Weighted cluster bounds for the Hubbard model of poly(2,5-pyrrolylene 2,5-thienylene)

An infinite chain of C8H5NS units is modelled by one π orbital on each of the sites A, B, C, D, F, G, L, M (carbon); E (NH); O (sulfur). Each cell's bonds, with the far end's cell offset in brackets, are of seven types:
  α: A–B, C–D, with t = 2.6
  β: F–G, L–M, with t = 2.6
  γ: B–C, with t = 2.2
  δ: D–F, M–A(1), with t = 2.2
  ζ: G–L, with t = 2.2
  θ: A–E, D–E, with t = 2.1
  ι: F–O, M–O, with t = 1.7
Coordination numbers are 3 for A, D, F and M, and 2 for B, C, E, G, L and O.

  H = −Σ_bonds t T_ij + Σ_sites [(U/2) q_i² + ε q_i],

with T_ij = Σ_σ (c†_iσ c_jσ + h.c.) and q_i = n_i − Z_i. Here U = 5; ε = 0, Z = 1 on A, B, C, D, F, G, L and M; ε = −1, Z = 2 on E; ε = 0, Z = 2 on O. Energies are in eV. There are n = 6/5 electrons per site, or 12 per cell, and e is the ground-state energy per site. How well do clusters of 2 to 7 sites, and stars, bound e from below?

Bounds are rounded outwards (lower ones down, upper ones up), and levels are rounded down unless marked “about”. Unless stated otherwise, gaps and percentages come from the printed numbers.

Single bonds. Sharing each site's terms equally among its bonds writes H − μ Σ q_i, with μ = 4.5, as a sum of two-site operators h.
  α, 2 per cell (1 = A, 2 = B): h = −2.6 T_12 + (5/6) q_1² + 1.25 q_2² − 1.5 q_1 − 2.25 q_2. Its lowest level, with two electrons, is −4.2973.
  β, 2 per cell (1 = F, 2 = G): the same h as α.
  γ, 1 per cell (1 = B, 2 = C): h = −2.2 T_12 + 1.25(q_1² + q_2²) − 2.25(q_1 + q_2). Its lowest level, with two electrons, is −3.3242.
  δ, 2 per cell (1 = D, 2 = F): h = −2.2 T_12 + (5/6)(q_1² + q_2²) − 1.5(q_1 + q_2). Its lowest level, with two electrons, is −3.6449.
  ζ, 1 per cell (1 = G, 2 = L): the same h as γ.
  θ, 2 per cell (1 = A, 2 = E): h = −2.1 T_12 + (5/6) q_1² + 1.25 q_2² − 1.5 q_1 − 2.75 q_2. Its lowest level, with three electrons, is −1.0144.
  ι, 2 per cell (1 = F, 2 = O): h = −1.7 T_12 + (5/6) q_1² + 1.25 q_2² − 1.5 q_1 − 2.25 q_2. Its lowest level, with three electrons, is 17/12 − (17/60)√61 ≥ −0.7963.
A cell has ⟨Σ q_i⟩ = 0, so e ≥ [2 × (−4.2973) + 2 × (−4.2973) − 3.3242 + 2 × (−3.6449) − 3.3242 + 2 × (−1.0144) + 2 × (−0.7963)]/10 ≥ −3.4749.

Stars. Give each site its own terms, with μ = 0.5, and half of each of its bonds. Its neighbours then enter through a single orbital 2, with hopping ½√(Σt²).
  A and D: Σt² = 2.6² + 2.2² + 2.1², so h = −√4.0025 T_12 + 2.5 q_1² − 0.5 q_1, with lowest level −2.9581 at N = 2.
  B and C: Σt² = 2.6² + 2.2², so h = −√2.9 T_12 + 2.5 q_1² − 0.5 q_1, with lowest level −2.3949 at N = 2.
  E: Σt² = 2 × 2.1², so h = −√2.205 T_12 + 2.5 q_1² − 1.5 q_1, with lowest level −0.9514 at N = 2.
  F and M: Σt² = 2.6² + 2.2² + 1.7², so h = −√3.6225 T_12 + 2.5 q_1² − 0.5 q_1, with lowest level −2.7730 at N = 2.
  G and L: Σt² = 2.6² + 2.2², so h = −√2.9 T_12 + 2.5 q_1² − 0.5 q_1, with lowest level −2.3949 at N = 2.
  O: Σt² = 2 × 1.7², so h = −√1.445 T_12 + 2.5 q_1² − 0.5 q_1, with lowest level −0.8105 at N = 2.
So e ≥ [2 × (−2.9581) + 2 × (−2.3949) − 0.9514 + 2 × (−2.7730) + 2 × (−2.3949) − 0.8105]/10 ≥ −2.2804.

Upper bounds come from trial states. Uncorrelated sites, filled at random so as to minimize just the on-site terms, have energy 0. A Hartree–Fock state with no appreciable local spins and about equal densities on equivalent sites gives e ≤ −1.7881. Matrix-product states of bond dimension 16, 40 and 100 give e ≤ −1.9177, −1.9264 and −1.9268. A gap is the distance from a lower bound to −1.9268, relative to the energy 1.9268 gained over the uncorrelated sites.

Anderson's clusters. Averaging a ground state over the lattice's symmetries keeps its energy and gives equivalent terms equal means. The equivalent sites are A ~ D, B ~ C, F ~ M and G ~ L. So if a cluster operator h has the same total coefficient, for each type of term, as one cell of H − μ Σ q_i, then 10e = ⟨h⟩, which is at least the lowest level λ of h over all sectors of particle number and Sᶻ. Each bound has its own best μ, and a cluster's means refer to a mixture of the lowest states of h with the right density. Several clusters (I, II, …) may share h, and then their λ add. In equal sharing, each of them counts once for every symmetric copy that it has per cell. The table gives the lower bound on e when each total is shared equally, and when the shares are optimized. Sites are named by position, so B1 is site B of cell 1.
row | sites | shape | bonds | largest sector | equal weights | optimized | gap | seconds
(a) | A0 B0 C0; F0 G0 L0; D0 E0 F0; F0 G0 O0 | path; path; path; path | 1α 1γ; 1β 1ζ; 1δ 1θ; 1β 1ι | 9 | −2.8286 | −2.6953 | 40% | 0.5
(b) | A0 B0 C0; F0 G0 L0; D0 E0 F0; F0 M0 O0 | path; path; path; path | 1α 1γ; 1β 1ζ; 1δ 1θ; 2ι | 9 | −2.8405 | −2.7066 | 40% | 0.4
(c) | C0 D0 E0 F0; F0 G0 L0 O0; A0 B0 C0 D0 | star; path; path | 1α 1δ 1θ; 1β 1ζ 1ι; 2α 1γ | 36 | −2.4598 | −2.2965 | 19% | 0.4
(d) | C0 D0 E0 F0 G0; F0 G0 L0 M0 O0; A0 B0 C0 D0 E0 | tree; 5-ring; 5-ring | 1α 1β 1δ 1θ; 2β 1ζ 2ι; 2α 1γ 2θ | 100 | −2.2909 | −2.2222 | 15% | 0.9
(e) | B0 C0 D0 E0 F0; D0 F0 G0 L0 O0; A0 B0 C0 D0 E0 | tree; tree; 5-ring | 1α 1γ 1δ 1θ; 1β 1δ 1ζ 1ι; 2α 1γ 2θ | 100 | −2.3219 | −2.1787 | 13% | 1
(f) | C0 D0 E0 F0 G0 O0; B0 C0 D0 F0 G0 L0; A0 D0 E0 F0 M0 O0 | tree; path; path | 1α 1β 1δ 1θ 1ι; 1α 1β 1γ 1δ 1ζ; 1δ 2θ 2ι | 400 | −2.4125 | −2.1735 | 13% | 4
(g) | B0 C0 D0 E0 F0 G0 O0; C0 D0 F0 G0 L0 M0 O0; A0 B0 C0 D0 E0 F0 G0 | tree; 5-ring, two dangling sites; 5-ring, two dangling sites | 1α 1β 1γ 1δ 1θ 1ι; 1α 2β 1δ 1ζ 2ι; 2α 1β 1γ 1δ 2θ | 1225 | −2.1785 | −2.0204 | 4.9% | 14
(h) | B0 C0 D0 E0 F0 G0 O0; D0 F0 G0 L0 M0 O0 A1; M0 A1 B1 C1 D1 E1 F1 | tree; 5-ring, two dangling sites; 5-ring, two dangling sites | 1α 1β 1γ 1δ 1θ 1ι; 2β 2δ 1ζ 2ι; 2α 1γ 2δ 2θ | 1225 | −2.2024 | −2.0128 | 4.5% | 11
With equal weights (f) loses to some smaller cluster. Optimized, (f) with 6 sites beats every equal-weight row.

Number the sites as listed, from 1. Row (c) has bonds α 12, δ 24, θ 23 in I, β 12, ζ 23, ι 14 in II and α 12 34, γ 23 in III. In its certificate, at μ = 0.75, h is the sum over rows of the coefficient times the average of the operators.
operators | equal share | mean at equal shares (uncertified) | optimized coefficient, rounded
T_ij on α bonds, total −5.2:
  I: T_12 | 1/2 | 0.74 | −3.36
  III: T_12, T_34 | 1/2 | 1.31 | −1.84
q_i² on A and D, total 5:
  I: q_2² | 1/2 | 0.42 | 4.81
  III: q_1², q_4² | 1/2 | 0.24 | 0.19
q_i² on B and C, total 5:
  I: q_1² | 1/2 | 0.12 | −0.07
  III: q_2², q_3² | 1/2 | 0.39 | 5.07
q_i² on F and M, total 5:
  I: q_4² | 1/2 | 0.38 | 1.01
  II: q_1² | 1/2 | 0.41 | 3.99
q_i² on G and L, total 5:
  II: q_2² | 1/2 | 0.42 | 5.1
  II: q_3² | 1/2 | 0.11 | −0.1
q_i on A and D, total −1.5:
  I: q_2 | 1/2 | −0.01 | −0.94
  III: q_1, q_4 | 1/2 | 0.00 | −0.56
q_i on B and C, total −1.5:
  I: q_1 | 1/2 | 0.03 | 0.05
  III: q_2, q_3 | 1/2 | 0.00 | −1.55
q_i on F and M, total −1.5:
  I: q_4 | 1/2 | 0.16 | 0.11
  II: q_1 | 1/2 | −0.01 | −1.61
q_i on G and L, total −1.5:
  II: q_2 | 1/2 | 0.12 | −1.27
  II: q_3 | 1/2 | 0.06 | −0.23
The terms that leave no choice add −4.4 T_24 − 4.2 T_23 + 2.5 q_3² − 1.75 q_3 on I; −5.2 T_12 − 2.2 T_23 − 3.4 T_14 + 2.5 q_4² − 0.75 q_4 on II; −2.2 T_23 on III.
With 0, 1, 2, … electrons the lowest levels are about 20.03, 7.06, −3.63, −7.49, −10.235, −10.241, −10.03, −3.97, 4.97 on I; 23.60, 10.88, 0.10, −5.87, −9.126, −9.130, −9.135, −3.18, 5.88 on II; 7.37, 1.70, −2.25, −2.96, −3.594, −3.596, −3.52, −1.01, 3.15 on III. The proved minima give e ≥ [−10.2409 − 9.1352 − 3.5962]/10 ≥ −2.2973. A separate certificate, not shown, has less rounded coefficients, and its own minima over all particle numbers give −2.2965. Equal weights let ⟨T_12⟩ in III exceed ⟨T_12⟩ in I by 0.57, and the optimum brings both to about 1.14.

Reweighting (c) gains 0.1633, or 31% of its gap at equal weights. By the unrounded bounds of separate runs, reweighting only q_i² gives 75% of that gain, only T_ij gives 11% and only q_i gives 11%. Reweighting all but q_i² gives 21%, all but T_ij gives 89% and all but q_i gives 91%.

The gap 0.3697 of (c) splits among the terms of H by the difference of their uncertified means:
term | coefficient per site | mean in the bound | in the best trial state | part of the gap
T_ij on α bonds | −0.52 | 1.1414 | 1.4451 | −0.158
T_ij on β bonds | −0.52 | 1.5726 | 1.4602 | 0.058
T_ij on γ bonds | −0.22 | 1.4241 | 0.9867 | 0.096
T_ij on δ bonds | −0.44 | 1.3976 | 0.7139 | 0.301
T_ij on ζ bonds | −0.22 | 0.8632 | 0.9588 | −0.021
T_ij on θ bonds | −0.42 | 0.7622 | 0.7222 | 0.017
T_ij on ι bonds | −0.34 | 0.8182 | 0.6953 | 0.042
q_i² on A and D | 0.5 | 0.4048 | 0.3718 | −0.017
q_i² on B and C | 0.5 | 0.3234 | 0.3632 | 0.020
q_i² on E | 0.25 | 0.1598 | 0.2316 | 0.018
q_i on E | −0.1 | −0.1523 | −0.2178 | 0.007
Three smaller terms, not listed, make up 0.007.

Result: −2.0128 ≤ e ≤ −1.9268 eV, a gap of 4.5%. The lower bound comes from row (h), by a separate certificate that is not shown. The best mean-field energy found, −1.7881, is too high by 0.1387 to 0.2247.